A ground-state bootstrap for the transverse-field Ising comb

Each cell n ∈ ℤ has two spins ½, with Pauli matrices (Xₙ, Yₙ, Zₙ) and (X′ₙ, Y′ₙ, Z′ₙ), and

H = Σₙ [−XₙXₙ₊₁ − 0.5 XₙX′ₙ − 2 (Zₙ + Z′ₙ)].

Without a trial state, bound ⟨ZₙZₙ₊₁⟩ and the energy per cell, e, in every translation-invariant ground state.

Bounds are rounded outwards (lower ones down, upper ones up). Widths and percentages come from the printed bounds.

A ground state is stationary and no local operator A can lower its energy, so ⟨[H, A]⟩ = 0 and ⟨A†[H, A]⟩ ≥ 0. For example,

[H, Xₙ] = 2i(−2Yₙ),
[H, Zₙ] = 2i(0.5YₙX′ₙ + Xₙ₋₁Yₙ + YₙXₙ₊₁),
[H, X′ₙ] = 2i(−2Y′ₙ),
[H, Z′ₙ] = 2i(0.5XₙY′ₙ).

A semidefinite program over locally translation-invariant density matrices on five spins (ordered 1, 1′, 2, …) gives only ⟨ZₙZₙ₊₁⟩ ≥ −1. Each line adds one equation, or the real part of one inequality, rescaled and with its strings translated to the origin. It was picked for its gain and brevity, from up to 12 violated ones tried at that step. Its value at the previous optimum and the program's new bound follow. Any last steps that gained almost nothing are left out.
- A = 2X₁ + iY₁: ⟨20Z₁ + X₁X′₁ + 4X₁X₂⟩ ≥ 16 (was 0.00), and now ⟨ZₙZₙ₊₁⟩ ≥ 0.379.
- A = X′₁ + iY′₁: ⟨8Z′₁ + X₁X′₁⟩ ≥ 8 (was 0.70), and now ⟨ZₙZₙ₊₁⟩ ≥ 0.443.
- A = 2X₁ + 2iY₁ + X₁Z′₁: ⟨36Z₁ − 16Z′₁ + 5X₁X′₁ + 4Y₁Y′₁ + 16Z₁Z′₁ + 16X₁X₂⟩ ≥ 32 (was 28.50), and now ⟨ZₙZₙ₊₁⟩ ≥ 0.612.
- A = X₁Y′₁: ⟨Z′₁ − 4X₁X′₁ + 4Y₁Y′₁⟩ = 0 (was −0.54), and now ⟨ZₙZₙ₊₁⟩ ≥ 0.621.

Starting afresh from ⟨ZₙZₙ₊₁⟩ ≤ 1:
- A = 2X₁ + iY₁: ⟨20Z₁ + X₁X′₁ + 4X₁X₂⟩ ≥ 16 (was 0.00), and still ⟨ZₙZₙ₊₁⟩ ≤ 1.
- A = Y₁X₂: ⟨2Z₁ − 4X₁X₂ + 4Y₁Y₂ + Z₁X′₁X₂ + 2X₁Z₂X₃⟩ = 0 (was 1.80), and now ⟨ZₙZₙ₊₁⟩ ≤ 0.980.

Starting afresh from e ≤ 4.189:
- A = 2X₁X′₁ + 2iY₁X′₁ − Y₁Y′₁: ⟨13Z₁ + 13Z′₁ + X₁X′₁ − 12Z₁Z′₁ + 5X₁X₂ − 2X₁Z′₁X₂ − 2X₁X₂Z′₂⟩ ≥ 12 (was −38.62), and now e ≤ 0.262.
- A = X′₁ + 2iY′₁ + iZ₁Y′₁: ⟨2Z₁ − 6Z′₁ − X₁X′₁ − 4Z₁Z′₁ − X₁X₂⟩ ≤ −4 (was 9.61), and now e ≤ 0.017.
- A = X₁ + X₁Z′₁ + iY₁Z′₁: ⟨12Z₁ − 8Z′₁ + X₁X′₁ + 8Z₁Z′₁ + 4X₁X₂⟩ ≥ 8 (was −27.99), and now e ≤ −2.478.

The state may be averaged over complex conjugation and over the Pauli strings that commute with H, which settles many equations. With the remaining ones that fit the window (for single strings A within it), and the inequalities of all A on k adjacent spins, the bounds are as follows. Widths are those of e, relative to the estimate |e| ≈ 4.16036 from the trial state below.

spins | k | equations | ⟨ZₙZₙ₊₁⟩ | e | width / |e| | time
3 | 1 | 2 | 0.666 to 0.987 | −4.272 to −4.000 | 6.5% | 0.08 s
4 | 1 | 12 | 0.670 to 0.985 | −4.271 to −4.000 | 6.5% | 0.1 s
5 | 3 | 56 | 0.891 to 0.947 | −4.189 to −4.129 | 1.4% | 1 s
6 | 3 | 240 | 0.891 to 0.947 | −4.189 to −4.129 | 1.4% | 14 s

A matrix-product state of bond dimension 16 has ⟨ZₙZₙ₊₁⟩ = 0.9127 and proves e ≤ −4.16036. On five spins:

conditions | ⟨ZₙZₙ₊₁⟩
equations only | −0.974 to 0.952
equations, k = 1 | 0.672 to 0.948
equations, k = 2 | 0.890 to 0.947
equations, k = 3 | 0.891 to 0.947
e ≤ −4.16036 only | 0.795 to 0.959
equations, k = 3, e ≤ −4.16036 | 0.891 to 0.923

The interval from commutators, of width 0.056, is 2.9 times narrower than the one from the trial energy, of width 0.164. On five spins positivity alone gives e ≥ −4.189, and commutators add nothing to these digits. Without a trial state, the best bounds are 0.891 ≤ ⟨ZₙZₙ₊₁⟩ ≤ 0.947 and −4.189 ≤ e ≤ −4.129. They come from the first table's row for six spins. The programs' certificates are not printed.